Bounds from concavity in the Hubbard model on a chain with triangles and five sites per cell at n = 3/5

Spin-½ electrons move on an infinite one-dimensional lattice with sites A, B, C, D and E in each cell. Each cell's bonds, with the far end's cell offset in brackets, are of four types:
  α: A–C, C–D
  β: B–C, C–E
  γ: B–E
  δ: E–B(1)
Coordination numbers are 1 for A and D, 3 for B and E, and 4 for C.

  H = −Σ_bonds t T_ij + Σ_sites U d_i,

with T_ij = Σ_σ (c†_iσ c_jσ + h.c.), n_i = n_i↑ + n_i↓ and d_i = n_i↑ n_i↓. Here t = 1 and U = 1. There are n = 3/5 electrons per site, or 3 per cell, and e is the ground-state energy per site. What do energy bounds at other values of U prove about w = ⟨∂H/∂U⟩ per site, in any ground state at U = 1?

Bounds on e and w are rounded outwards (lower ones down, upper ones up). Gaps come from the printed numbers.

Here w = 0.4⟨d_i on A and D⟩ + 0.4⟨d_i on B and E⟩ + 0.2⟨d_i on C⟩, averaged over equivalent terms. The ground state at U = 1 is a trial state at any other U, so e(U) ≤ e(1) + (U − 1)w. A lower bound at a larger U therefore limits w from below, and one at a smaller U from above.

Lower bounds come from Anderson's argument. In a symmetry-averaged state equivalent terms have equal means, so one cell of H − μ Σ n_i has the same mean as any cluster operator h with the same total coefficient for each type of term. That mean is at least the lowest level of h over all particle numbers, or the sum of these if several clusters share h. The equivalent sites are A ~ D and B ~ E. The coefficients are optimized on the sites B0 C0 E0 B1 (I) and A0 B0 C0 D0 (II), and then on A0 B0 C0 D0 E0 B1 C1 E1, there with T_ij and S_i·S_j allowed on further pairs (S_i the spin at i), in 8 s a point. Sites are named by position, so B1 is site B of cell 1. Upper bounds are from matrix-product states of bond dimension up to 56. The gap between the two is given relative to the energy that the upper bound gains over uncorrelated sites, filled at random so as to minimize just the on-site terms. These have energy 0.

At U = 1, with sites numbered from 1 as listed, the coefficients on four sites, at μ = −0.12, round to
  h on I = −0.24 T_12 − 0.99 T_23 − T_13 − T_34 + 0.46 d_1 + 1.47 d_3 + 0.01 d_2 − 0.35 n_1 + 0.5 n_3 + 0.19 n_4 − 0.23 n_2.
  h on II = −2(T_13 + T_34)/2 − 0.77 T_23 + 2(d_1 + d_4)/2 + 0.07 d_2 + 0.99 d_3 + 0.24(n_1 + n_4)/2 − 0.1 n_2 + 0.35 n_3.
With 0, 1, 2, … electrons the lowest levels are about 0.00, −1.71, −3.226, −3.228, −3.229, −3.213, −3.01, −0.79, 2.16 on I; 0.00, −1.41, −2.584, −2.584, −2.53, −2.09, −1.16, 1.27, 4.04 on II. The proved minima give e ≥ [−3.2286 − 2.5841 − 0.12 × 3]/5 ≥ −1.235. A separate certificate, not shown, has less rounded coefficients, and its own minima over all particle numbers give −1.234.

At U = 2, the coefficients on four sites, at μ = 0.06, round to
  h on I = −0.2 T_12 − 0.97 T_23 − T_13 − T_34 + 0.88 d_1 + 2.73 d_3 + 0.22 d_2 − 0.42 n_1 + 0.27 n_3 + 0.17 n_4 − 0.25 n_2.
  h on II = −2(T_13 + T_34)/2 − 0.83 T_23 + 4(d_1 + d_4)/2 + 0.39 d_2 + 1.78 d_3 − 0.12(n_1 + n_4)/2 − 0.14 n_2 + 0.19 n_3.
The levels are about 0.00, −1.79, −3.226, −3.226, −3.226, −3.16, −2.75, −0.42, 3.37 on I; 0.00, −1.59, −2.785, −2.787, −2.60, −1.98, −0.41, 2.55, 6.03 on II. The proved minima give e ≥ [−3.2264 − 2.7874 + 0.06 × 3]/5 ≥ −1.167.

The table's other lower bounds, including all those on 8 sites, come from separate certificates that are not shown. Unless stated otherwise, what follows uses the better lower bound in each row.
U | lower bound, 4 sites | lower bound, 8 sites | upper bound | gap
0 | −1.320 | −1.177 | – | –
0.25 | −1.297 | −1.154 | – | –
0.5 | −1.275 | −1.131 | −1.092 | 3.6%
0.75 | −1.254 | −1.111 | – | –
1 | −1.234 | −1.091 | −1.051 | 3.8%
1.5 | −1.199 | −1.056 | – | –
2 | −1.167 | −1.025 | −0.985 | 4.1%
3 | −1.113 | −0.973 | – | –
4 | −1.070 | −0.933 | – | –

The chords from U = 1 are:
  to 0: w ≤ (−1.051 + 1.177) ≤ 0.126
  to 0.25: w ≤ (−1.051 + 1.154)/0.75 ≤ 0.138
  to 0.5: w ≤ (−1.051 + 1.131)/0.5 ≤ 0.160
  to 0.75: w ≤ (−1.051 + 1.111)/0.25 ≤ 0.240
  to 1.5: w ≥ (−1.056 + 1.051)/0.5 ≥ −0.010
  to 2: w ≥ (−1.025 + 1.051) ≥ 0.026
  to 3: w ≥ (−0.973 + 1.051)/2 ≥ 0.039
  to 4: w ≥ (−0.933 + 1.051)/3 ≥ 0.039
So 0.039 ≤ w ≤ 0.126, from U = 4 and 0. The trial state has 0.076 (uncertified). With four sites the range is −0.007 to 0.269. The short chord to 1.5 is not the best, and over so small a step the gap 0.04 amounts to 0.080 in w.

At U = 0.5 the best chords go to 3 and 0: w ≥ (−0.973 + 1.092)/2.5 ≥ 0.047 and w ≤ (−1.092 + 1.177)/0.5 ≤ 0.170, against 0.086 in the trial state.
At U = 2 the best chords go to 4 and 0: w ≥ (−0.933 + 0.985)/2 ≥ 0.026 and w ≤ (−0.985 + 1.177)/2 ≤ 0.096, against 0.059 in the trial state.
These two ranges overlap, so they do not prove that w changes at all. Concavity also fills in the table: e(1.25) is at least the average of −1.091 and −1.056, so at least −1.074, and at most −1.051 + 0.25 × (0.126) ≤ −1.019.